Metropolis dynamics of a binary source with two bits of memory

A doubly infinite stationary sequence of bits continues with a 1 after 00, 01, 10 and 11 with probabilities 3/4, 1/2, 3/4 and 3/4. Each site flips at the rate min(1, new probability/old probability). Bound the generator's gap Δ in equilibrium.

All bounds are rounded outwards (lower ones down, upper ones up), and the certificate's g − Σa is rounded down. The percentage width comes from the printed bounds, as does the percentage after “at least”, which is rounded down.

Minus the generator is H = Σhᵢ, where hᵢ flips site i (the dot), and is a projector times the sum g of its two rates:
context | 0 → 1 | 1 → 0 | g
00·00 00·01 10·00 10·01 | 1 | 1/6 | 7/6
00·10 01·00 01·01 10·10 | 1 | 1 | 2
00·11 10·11 11·00 11·01 | 1 | 1/3 | 4/3
01·10 | 1/2 | 1 | 3/2
01·11 11·10 | 1 | 2/3 | 5/3
11·11 | 1 | 2/9 | 11/9

Path coupling gives Δ ≥ κ if a one-site difference between two copies always heals faster, by κ, than it spreads. It spreads to a neighbour at the difference of that neighbour's two flip rates. The worst contexts, one for each net rate:
context | healing rate | spreading rates at offsets −2,−1,1,2 | net
1111·1111 | 11/9 | 4/9, 1/9, 1/9, 4/9 | 1/9
0011·1010 | 5/3 | 2/3, 1/3, 1/6, 1/2 | 0
0011·1110 | 11/9 | 2/3, 1/3, 1/9, 1/3 | −2/9
0011·1111 | 11/9 | 2/3, 1/3, 1/9, 4/9 | −1/3
0011·1100 | 11/9 | 2/3, 1/3, 1/3, 2/3 | −7/9
So it fails.

On 2 free sites (in parentheses) between fixed ones, the slowest blocks of H are
00(00,01,10,11)00 (and 3 more with this spectrum): [[12,−6,−6,0], [−1,7,0,−6], [−1,0,7,−6], [0,−6,−6,12]]/6, eigenvalues 0, 7/6, 2, 19/6
00(00,01,10,11)10 (and 3 more with this spectrum): [[12,−6,−6,0], [−6,12,0,−6], [−1,0,4,−3], [0,−2,−6,8]]/6, characteristic polynomial x(3x − 5)(3x² − 13x + 11), eigenvalues 0, (13 − √37)/6, 5/3, (13 + √37)/6
00(00,01,10,11)11 (and 3 more with this spectrum): [[12,−6,−6,0], [−2,8,0,−6], [−1,0,7,−6], [0,−2,−4,6]]/6, characteristic polynomial x(3x − 5)(6x² − 23x + 19), eigenvalues 0, (23 − √73)/12, 5/3, (23 + √73)/12
11(00,01,10,11)11: [[18,−9,−9,0], [−3,12,0,−9], [−3,0,12,−9], [0,−2,−2,4]]/9, characteristic polynomial x(3x − 4)(27x² − 102x + 82), eigenvalues 0, (17 − √43)/9, 4/3, (17 + √43)/9

On 3 free sites, the slowest blocks of H are
00(000,001,010,011,100,101,110,111)00 (and 3 more with this spectrum): [[18,−6,−6,0,−6,0,0,0], [−1,13,0,−6,0,−6,0,0], [−1,0,13,−6,0,0,−6,0], [0,−6,−6,18,0,0,0,−6], [−1,0,0,0,13,−6,−6,0], [0,−1,0,0,−1,5,0,−3], [0,0,−6,0,−6,0,18,−6], [0,0,0,−2,0,−6,−2,10]]/6, characteristic polynomial x(2x − 3)(3x − 11)(648x⁵ − 8316x⁴ + 40122x³ − 90741x² + 95527x − 36890), eigenvalues 0, 0.935, 3/2, 1.80, 2.35, …
11(000,001,010,011,100,101,110,111)11: [[54,−18,−18,0,−18,0,0,0], [−6,42,0,−18,0,−18,0,0], [−3,0,39,−18,0,0,−18,0], [0,−6,−12,36,0,0,0,−18], [−6,0,0,0,42,−18,−18,0], [0,−6,0,0,−6,30,0,−18], [0,0,−12,0,−6,0,36,−18], [0,0,0,−4,0,−4,−4,12]]/18, characteristic polynomial x(3x² − 13x + 13)(486x⁵ − 5751x⁴ + 25758x³ − 54216x² + 53283x − 19642), eigenvalues 0, 1.07, 1.25, (13 − √13)/6, 2.51, …

A short certificate, checked exactly, is M = 0.5{h₁,h₂} + 0.5{h₂,h₃} + {h₁,h₃} + ΣᵢΣ_P aᵢ(P) g(P) Pᵢ ≥ 0, where h = Σg(P) P, with one projector P for each context:
context | g | a₁, a₂, a₃ | g − Σa
00·00, 10·00 | 7/6 | 0.2, 0, 0.24 | 0.726
00·01 | 7/6 | 0.3, 0, 0.14 | 0.726
00·10 | 2 | 0.65, 0.8, −0.17 | 0.72
00·11 | 4/3 | 0.4, 0.3, −0.09 | 0.723
01·00 | 2 | −0.15, 0.8, 0.63 | 0.72
01·01 | 2 | 0, 0.5, 0.78 | 0.72
01·10 | 3/2 | 0.4, −0.01, 0.39 | 0.72
01·11 | 5/3 | 0.6, −0.04, 0.38 | 0.726
10·01 | 7/6 | 0.25, −0.1, 0.29 | 0.726
10·10 | 2 | 0.8, 0.5, −0.02 | 0.72
10·11 | 4/3 | 0.35, 0.23, 0.03 | 0.723
11·00 | 4/3 | −0.1, 0.3, 0.41 | 0.723
11·01 | 4/3 | 0.05, 0.23, 0.33 | 0.723
11·10 | 5/3 | 0.4, −0.04, 0.58 | 0.726
11·11 | 11/9 | 0.3, −0.06, 0.26 | 0.722
The anticommutators have total weight 1 at each distance up to 2, as in H², and farther terms commute and have products ≥ 0. So the translates of M add up to at most H² − 0.72H, and Δ ≥ 0.72.

The transfer matrix on 00, 01, 10, 11 is [[1,3,0,0], [0,0,2,2], [1,3,0,0], [0,0,1,3]]/4. From x(x − 1)(16x² − 3) = 0 its top eigenvalue is 1, with left vector (1, 3, 3, 6) and right (1, 1, 1, 1). So P(000) = 1/52, P(001) = 3/52, P(010) = 3/26, P(011) = 3/26, P(100) = 3/52, P(101) = 9/52, P(110) = 3/26, P(111) = 9/26.

Upper bounds. A test function Σₓe^(ikx)uₓ gives Δ ≤ f/S, its Dirichlet form over its variance, per site. Below, [w] is 1 where the string w occurs and 0 elsewhere. For u = [0] at k = π, f sums probability × rate × |change|² over one direction of each move that contributes: 0(1→0)0 3/26 × 1/6 × 1; 0(1→0)10 3/104 × 1 × 1; 0(1→0)11 9/104 × 1/3 × 1; 01(1→0)0 3/104 × 1 × 1; 01(1→0)10 9/416 × 1 × 1; 01(1→0)11 27/416 × 2/3 × 1; 11(1→0)0 9/104 × 1/3 × 1; 11(1→0)10 27/416 × 2/3 × 1; 11(1→0)11 81/416 × 2/9 × 1. S is the Fourier sum of the covariances at all distances, and both come from unrounded values. The best few distinct bounds from each length of string, with k the best multiple of π/2 or π/3 for each u:
u | mean | covariance at distance 0, 1, … | k | S | f | Δ ≤
[0] | 4/13 | 36/169, −3/169, 27/676 | π | 60/169 | 119/416 | 0.806
[01] | 3/13 | 30/169, −9/169, 45/1352 | π | 66/169 | 167/416 | 1.03
[11] | 6/13 | 42/169, 45/338, 63/1352 | 0 | 1518/2197 | 75/104 | 1.05
[101] | 9/52 | 387/2704, −81/2704, 189/5408 | π | 873/2704 | 15/52 | 260/291
[111] | 9/26 | 153/676, 189/1352, 405/5408 | 0 | 6633/8788 | 339/416 | 1.08
[1111] | 27/104 | 0.192, 0.127, 0.0786, 0.0421 | 0 | 0.744 | 1449/1664 | 1.18
Optimizing u on 3, 4, 5, 7, 9 sites (4, 8, 16, 64, 256 parameters, 0.6 s) gives Δ ≤ 0.8037, 0.8026, 0.8005, 0.8004, 0.8004 at k = π.

Lower bounds. Let εₘ be the least nonzero level of m consecutive terms with the worst fixed boundary. Terms more than 2 apart commute, so their products are ≥ 0, and ‖h‖ ≤ 2. Squaring the block and adding its translates, as Knabe did, then gives Δ ≥ (mεₘ − 2² × 2)/(m − 2), which no length below makes positive. More flexibly, a semidefinite program makes Σᵢⱼhᵢhⱼ/(m − |i − j|) − γΣhᵢ/m + Y⊗1 − 1⊗Y ≥ 0 on the block, where Y acts on the excited states of m − 1 terms, within each class of strings that they connect. Over all translates Y cancels and only distant products are missing, so H² ≥ γH and Δ ≥ γ.
m | largest matrix | εₘ ≥ | that boundary | unknowns in Y | γ | seconds
3 | 8 | 0.9345 | 00…00 | 96 | 0.762 | 0.1
4 | 16 | 0.9424 | 00…00 | 448 | 0.772 | 0.2
5 | 32 | 0.8749 | 00…00 | 1920 | 0.7958 | 3
6 | 64 | 0.8728 | 00…00 | – | not run | 0.04
7 | 128 | 0.8505 | 00…00 | – | not run | 0.2
8 | 256 | 0.8456 | 00…00 | – | not run | 0.7

What mattered at m = 5. Each version of that inequality is limited by a worst block state (uncertified), whose products at distance 0, 1, … add up to about the best γ, in units of its energy. With Y = 0 it has 18, 18, 28, 18, 18% of its energy on successive terms (averaged over degenerate states), whereas Y forces equal shares.
version | % of its energy in the leading contexts | products by distance | γ
Y = 0 | 01·10: 12, 10·01: 8, 10·11: 8, 11·01: 8, the rest: 64 | 1.559, −0.433, −0.557, 0.002, 0.001 | 0.571
no products beyond distance 2 | 11·11: 16, 01·11: 13, 11·10: 13, 01·10: 12, the rest: 46 | 1.520, −0.209, −0.533 | 0.777
full | 11·11: 18, 01·11: 13, 11·10: 13, 10·11: 9, the rest: 47 | 1.515, −0.202, −0.525, 0.002, 0.005 | 0.7958

So 0.7958 ≤ Δ ≤ 0.8004, a width of 0.57% of the upper bound. The level ε₈ exceeds Δ by at least 5.6%.